Ranking eight arrangements of LiHe₂⁵⁺ at R = 1 bohr

Two electrons (three for doublets and quartets) move in the continuum around fixed charges Z = 3, 2 and 2. In atomic units Ĥ is the sum of h = −∇²/2 − ΣZ/r for each electron and the Coulomb energies among the electrons and among the centres. With R = 1, the shapes are:
(a) He(1), Li and He(2) lie on a line in that order, with spacing R (D∞h)
(b) Li, He(1) and He(2) lie on a line in that order, with spacing R (C∞v)
(c) He(1), He(2) and Li lie on a line in that order, with spacings R and 3R/2 (C∞v)
(d) He(1), Li and He(2) lie on a line in that order, with spacings R and 3R/2 (C∞v)
(e) Li, He(1) and He(2) lie on a line in that order, with spacings R and 3R/2 (C∞v)
(f) He(1), He(2) and Li lie on a line in that order, with spacings R and 2R (C∞v)
(g) He(1), Li and He(2) lie on a line in that order, with spacings R and 2R (C∞v)
(h) Li, He(1) and He(2) lie on a line in that order, with spacings R and 2R (C∞v)
How are their lowest singlets, triplets, doublets and quartets ordered?

Bounds are rounded outwards (lower ones down, upper ones up). Widths come from the printed bounds.

Each shape's own Coulomb energy, and certified bounds on its lowest one-electron levels, are:

shape | centres' energy | lower bounds on the levels of h
(a) | 2·6/1 + 4/2 = 14 | 1σg −8.563, 1σu −5.751, 2σg −4.696
(b) | 4/1 + 6/1 + 6/2 = 13 | 1σ −7.825, 2σ −6.193, 3σ −4.366
(c) | 4/1 + 6/1.5 + 6/2.5 = 10.4 | 1σ −6.734, 2σ −5.954, 3σ −4.220
(d) | 6/1 + 6/1.5 + 4/2.5 = 11.6 | 1σ −7.909, 2σ −5.187, 3σ −4.567
(e) | 6/1 + 4/1.5 + 6/2.5 ≈ 11.067 | 1σ −7.541, 2σ −5.444, 3σ −4.301
(f) | 4/1 + 6/2 + 6/3 = 9 | 1σ −6.199, 2σ −5.668, 3σ −3.990
(g) | 6/1 + 6/2 + 4/3 ≈ 10.333 | 1σ −7.603, 2σ −4.882, 3σ −4.208
(h) | 6/1 + 4/2 + 6/3 = 10 | 1σ −7.368, 2σ −5.065, 3σ −4.001

The electrons' repulsion is positive, so filling those levels gives a lower bound, called bare. Bazley's bound restores part of the repulsion, by the Cauchy–Schwarz inequality 1/r₁₂ ≥ (Q r₁₂ Q)⁻¹ on a set Q of orbital pairs. Correlated Gaussians give the upper bound. If that lies below Bazley's bound ρ on the next level of the same symmetry (or a later one, if several are treated together), their residual, weighted by the inverse kinetic energy, gives a third lower bound (Temple and Lehmann). The lowest singlet has no node and so is totally symmetric, while for other spins the lower bounds are taken over every symmetry and Gaussians are tried in the likeliest. The leading configurations' weights are uncertified. Energies below include the centres' own, unrounded. Each enclosure's width is divided by the difference between the table's highest and lowest upper bounds, and braces group overlapping enclosures.

singlet | lowest found | bare | Bazley | best enclosure | width
(a) | ¹Σg⁺ (1σg)² 97% | −3.126 | −1.533 | [−1.42575319, −1.42574658] | 0.00033%
(b) | ¹Σ⁺ (1σ)² 93% | −2.650 | −1.291 | [−1.211129, −1.211007] | 0.0062%
(c) | ¹Σ⁺ (1σ)² 56% | −3.068 | −1.941 | [−1.906647, −1.906347] | 0.015%
(d) | ¹Σ⁺ (1σ)² 96% | −4.218 | −2.674 | [−2.5341350, −2.5340883] | 0.0024%
(e) | ¹Σ⁺ (1σ)² 95% | −4.016 | −2.563 | [−2.4472672, −2.4472077] | 0.0030%
(f) | ¹Σ⁺ 1σ 2σ 87% | −3.398 | −2.454 | [−2.438514, −2.438329] | 0.0093%
(g) | ¹Σ⁺ (1σ)² 96% | −4.873 | −3.317 | [−3.1934866, −3.1934560] | 0.0015%
(h) | ¹Σ⁺ (1σ)² 96% | −4.736 | −3.260 | [−3.1498525, −3.1498244] | 0.0014%

So (g) < (h) < (d) < (e) < (f) < (c) < (a) < (b), with (g) the lowest of these by at least 0.0436035. Of 28 comparisons with the upper bounds, the bare bounds settle 6, Bazley's 25 and the best 28. Without the centres' energy the order is (a) < (b) < (d) < (g) < (e) < (h) < (c) < (f).

triplet | lowest found | bare | Bazley | best enclosure | width
(a) | ³Σu⁺ 1σg 1σu 99% | −0.314 | 0.557 | [0.5688741, 0.5688892] | 0.00051%
(b) | ³Σ⁺ 1σ 2σ 98% | −1.018 | −0.263 | [−0.2450218, −0.2449327] | 0.0030%
(c) | ³Σ⁺ 1σ 2σ 99% | −2.288 | −1.718 | [−1.7094190, −1.7093589] | 0.0020%
(d) | ³Σ⁺ 1σ 2σ 95% | −1.496 | −0.702 | [−0.677950, −0.677227] | 0.024%
(e) | ³Σ⁺ 1σ 2σ 96% | −1.919 | −1.153 | [−1.124700, −1.124495] | 0.0069%
(f) | ³Σ⁺ 1σ 2σ over 99% | −2.867 | −2.430 | [−2.4173769, −2.4173410] | 0.0012%
(g) | ³Σ⁺ 1σ 2σ 95% | −2.152 | −1.302 | [−1.280422, −1.279681] | 0.025%
(h) | ³Σ⁺ 1σ 2σ 96% | −2.433 | −1.611 | [−1.593162, −1.592776] | 0.013%

So (f) < (c) < (h) < (g) < (e) < (d) < (b) < (a), with (f) the lowest of these by at least 0.7079220. Of 28 comparisons with the upper bounds, the bare bounds settle 17, Bazley's 28 and the best 28. Without the centres' energy the order is (a) < (b) < (d) < (e) < (c) < (g) < (h) < (f).

doublet | lowest found | bare | Bazley | best enclosure | width
(a) | ²Σu⁺ | −8.877 | −5.479 | [−5.3623, −5.3462] | 1.4%
(b) | ²Σ⁺ | −8.843 | −5.764 | [−5.6460, −5.6203] | 2.3%
(c) | ²Σ⁺ | −9.022 | −6.399 | [−6.3366, −6.2558] | 7.1%
(d) | ²Σ⁺ | −9.405 | −6.297 | [−6.2001, −6.1278] | 6.4%
(e) | ²Σ⁺ | −9.460 | −6.430 | [−6.3022, −6.2658] | 3.2%
(g) | ²Σ⁺ | −9.755 | −6.610 | [−6.5712, −6.4789] | 8.1%

No doublet was sought for (f) or (h). For the others (g) < {(c), (e)} < (d) < (b) < (a), with (g) the lowest of these by at least 0.1423. Of 15 comparisons with the upper bounds, the bare bounds settle 0, Bazley's 12 and the best 14. Without the centres' energy the order is (a) < (b) < (d) < (e) < (g) < (c).

quartet | lowest found | bare | Bazley | best enclosure | width
(a) | ⁴Σu⁺ | −5.010 | −2.710 | [−2.6926, −2.6804] | 0.64%
(b) | ⁴Σ⁺ | −5.384 | −3.172 | [−3.1432, −3.1241] | 1.0%
(c) | ⁴Σ⁺ | −6.508 | −4.648 | [−4.5991, −4.5878] | 0.59%
(d) | ⁴Σ⁺ | −6.063 | −4.089 | [−4.03343, −4.02562] | 0.41%
(e) | ⁴Σ⁺ | −6.220 | −4.293 | [−4.23881, −4.22943] | 0.49%
(g) | ⁴Σ⁺ | −6.360 | −4.573 | [−4.54829, −4.54143] | 0.36%

No quartet was sought for (f) or (h). For the others (c) < (g) < (e) < (d) < (b) < (a), with (c) the lowest of these by at least 0.03951. Of 15 comparisons with the upper bounds, the bare bounds settle 0, Bazley's 15 and the best 15. Without the centres' energy the order is (a) < (b) < (d) < (e) < (c) < (g).